XY network of seven spins with a uniform cavity mode

With Pauli matrices X, Y, Z, and no cut-off on the quanta, whose energy is the unit,
H = h + a†a + gV(a + a†), g = 0.2,
h = −0.5(X₁X₂ + Y₁Y₂ + X₂X₃ + Y₂Y₃ + X₃X₄ + Y₃Y₄ + X₃X₅ + Y₃Y₅ + X₃X₆ + Y₃Y₆ + X₃X₇ + Y₃Y₇ + X₄X₅ + Y₄Y₅ + X₆X₇ + Y₆Y₇),
V = X₁ + X₂ + X₃ + X₄ + X₅ + X₆ + X₇.
Enclose the lowest energy E.

Bounds are rounded outwards (lower ones down, upper ones up). Gaps come from the printed numbers.

h has the lowest level −5.015. With |A|² = A†A, dropping |a + gV|² leaves h − 0.04V² ≥ −6.476, where
V² = 7 + 2(X₁X₂ + X₁X₃ + X₁X₄ + X₁X₅ + X₁X₆ + X₁X₇ + X₂X₃ + X₂X₄ + X₂X₅ + X₂X₆ + X₂X₇ + X₃X₄ + X₃X₅ + X₃X₆ + X₃X₇ + X₄X₅ + X₄X₆ + X₄X₇ + X₅X₆ + X₅X₇ + X₆X₇).
The bound ignores the commutators
C = [h, V] = i(Y₁Z₂ + Z₁Y₂ + Y₂Z₃ + Z₂Y₃ + Y₃Z₄ + Z₃Y₄ + Y₃Z₅ + Z₃Y₅ + Y₃Z₆ + Z₃Y₆ + Y₃Z₇ + Z₃Y₇ + Y₄Z₅ + Z₄Y₅ + Y₆Z₇ + Z₆Y₇),
D = [V, C] = 4(Y₁Y₂ − Z₁Z₂ + Y₂Y₃ − Z₂Z₃ + Y₃Y₄ − Z₃Z₄ + Y₃Y₅ − Z₃Z₅ + Y₃Y₆ − Z₃Z₆ + Y₃Y₇ − Z₃Z₇ + Y₄Y₅ − Z₄Z₅ + Y₆Y₇ − Z₆Z₇),
C†C = 16 + 2(X₁X₂ + Y₁Y₃ + Z₁Z₃ + X₂X₃ + Y₂Y₄ + Z₂Z₄ + Y₂Y₅ + Z₂Z₅ + Y₂Y₆ + Z₂Z₆ + Y₂Y₇ + Z₂Z₇ + X₃X₄ + Y₃Y₄ + Z₃Z₄ + X₃X₅ + Y₃Y₅ + Z₃Z₅ + X₃X₆ + Y₃Y₆ + Z₃Z₆ + X₃X₇ + Y₃Y₇ + Z₃Z₇ + X₄X₅ + Y₄Y₅ + Z₄Z₅ + Y₄Y₆ + Z₄Z₆ + Y₄Y₇ + Z₄Z₇ + Y₅Y₆ + Z₅Z₆ + Y₅Y₇ + Z₅Z₇ + X₆X₇ + Y₆Y₇ + Z₆Z₇) + 2(Y₁Z₂Y₃Z₄ + Y₁Z₂Z₃Y₄ + Z₁Y₂Y₃Z₄ + Z₁Y₂Z₃Y₄ + Y₁Z₂Y₃Z₅ + Y₁Z₂Z₃Y₅ + Z₁Y₂Y₃Z₅ + Z₁Y₂Z₃Y₅ + Y₁Z₂Y₃Z₆ + Y₁Z₂Z₃Y₆ + Z₁Y₂Y₃Z₆ + Z₁Y₂Z₃Y₆ + Y₁Z₂Y₃Z₇ + Y₁Z₂Z₃Y₇ + Z₁Y₂Y₃Z₇ + Z₁Y₂Z₃Y₇ + Y₁Z₂Y₄Z₅ + Y₁Z₂Z₄Y₅ + Z₁Y₂Y₄Z₅ + Z₁Y₂Z₄Y₅ + Y₁Z₂Y₆Z₇ + Y₁Z₂Z₆Y₇ + Z₁Y₂Y₆Z₇ + Z₁Y₂Z₆Y₇ + Y₂Z₃Y₄Z₅ + Y₂Z₃Z₄Y₅ + Z₂Y₃Y₄Z₅ + Z₂Y₃Z₄Y₅ + Y₂Z₃Y₆Z₇ + Y₂Z₃Z₆Y₇ + Z₂Y₃Y₆Z₇ + Z₂Y₃Z₆Y₇ + Y₃Y₄Z₅Z₆ + Y₃Z₄Y₅Z₆ + Z₃Y₄Z₅Y₆ + Z₃Z₄Y₅Y₆ + Y₃Y₄Z₅Z₇ + Y₃Z₄Y₅Z₇ + Z₃Y₄Z₅Y₇ + Z₃Z₄Y₅Y₇ + Y₃Z₄Y₆Z₇ + Y₃Z₄Z₆Y₇ + Z₃Y₄Y₆Z₇ + Z₃Y₄Z₆Y₇ + Y₃Z₅Y₆Z₇ + Y₃Z₅Z₆Y₇ + Z₃Y₅Y₆Z₇ + Z₃Y₅Z₆Y₇ + Y₄Z₅Y₆Z₇ + Y₄Z₅Z₆Y₇ + Z₄Y₅Y₆Z₇ + Z₄Y₅Z₆Y₇).

Eigenstates have ⟨[H, Va]⟩ = ⟨(C − V)a − gV²⟩ = 0. Adding cg times this and its adjoint turns the square into |a + g(1 − c)V − gcC|², and leaves h − g²[(1 + c²)V² − c(1 − c)D + c²C†C]. Its lowest level, a lower bound on E for any c, is at least −6.459 at c = 0.03, −6.452 at 0.05, −6.447 at 0.1, −6.460 at 0.15 and −6.493 at 0.2 (near the best of eleven values tried, 70 ms in all). For c = 0.1 the operator is
h − 0.0404V² + 0.0036D − 0.0004C†C.

The adiabatic bound works with the coordinate q = (a + a†)/2 instead. The zero-point energy of an oscillator of frequency κ gives a†a ≥ (1 − κ²)q² − (1 − κ)/2, and what is left can be minimized at each q. The lowest level of h + 0.4qV is concave in q, so it lies above its chords, and its slope is at most 2.8 in size. At q = 0, ±0.2, …, ±1.6 it is at least −5.015, −5.374, −5.812, −6.288, −6.785, −7.295, −7.814, −8.34, −8.872. With κ = 0.15 the worst piece is −4.658 − 2.63q + 0.9775q² − 0.425, at q ≈ 1.345, so E ≥ −6.853. A finer and wider grid gives −6.852 at κ = 0.15, and a coherent state at q = 1.3 gives E ≤ −6.386.

Ritz gives −5.660 with 1 quantum, −6.028 with 2, −6.328 with 4 and −6.40198 with 8. From below, E ≥ x if every 128×128 pivot Fₙ = h + n − x − (n + 1)g²VFₙ₊₁⁻¹V is positive, where a completed square shows Fₙ ≥ n/2 for large n. With that and Ritz at 23 quanta, E is in [−6.4025754, −6.4025753] (0.6 s). Relative to the shift from h's level (≈ 1.39) the gaps are 5.3% (square), 3.2% (commutator) and 32% (adiabatic).

uncertified means | h | V² | D | C†C
lowest level at c = 0 | −4.77 | 42.75 | 16.76 | 28.74
at c = 0.1 | −4.73 | 43.57 | 15.63 | 29.25
Ritz state, with ⟨a†a⟩ ≈ 1.7 | −4.67 | 44.47 | 14.12 | 31.19

As g varies, with the lower bounds on the left:
g | square | commutator (c) | adiabatic (κ) | E | coherent state
0.05 | −5.084 | −5.078 (0.15) | −5.243 (0.75) | [−5.068, −5.067] | −5.052
0.1 | −5.314 | −5.294 (0.15) | −5.583 (0.45) | [−5.262, −5.261] | −5.229
0.15 | −5.761 | −5.733 (0.1) | −6.097 (0.25) | [−5.689, −5.688] | −5.662
0.2 | −6.476 | −6.447 (0.1) | −6.852 (0.15) | [−6.403, −6.402] | −6.386
0.3 | −8.737 | −8.712 (0.05) | −9.156 (0.05) | [−8.678, −8.677] | −8.668
0.4 | −12.061 | −12.041 (0.03) | −12.506 (0.05) | [−12.014, −12.013] | −12.010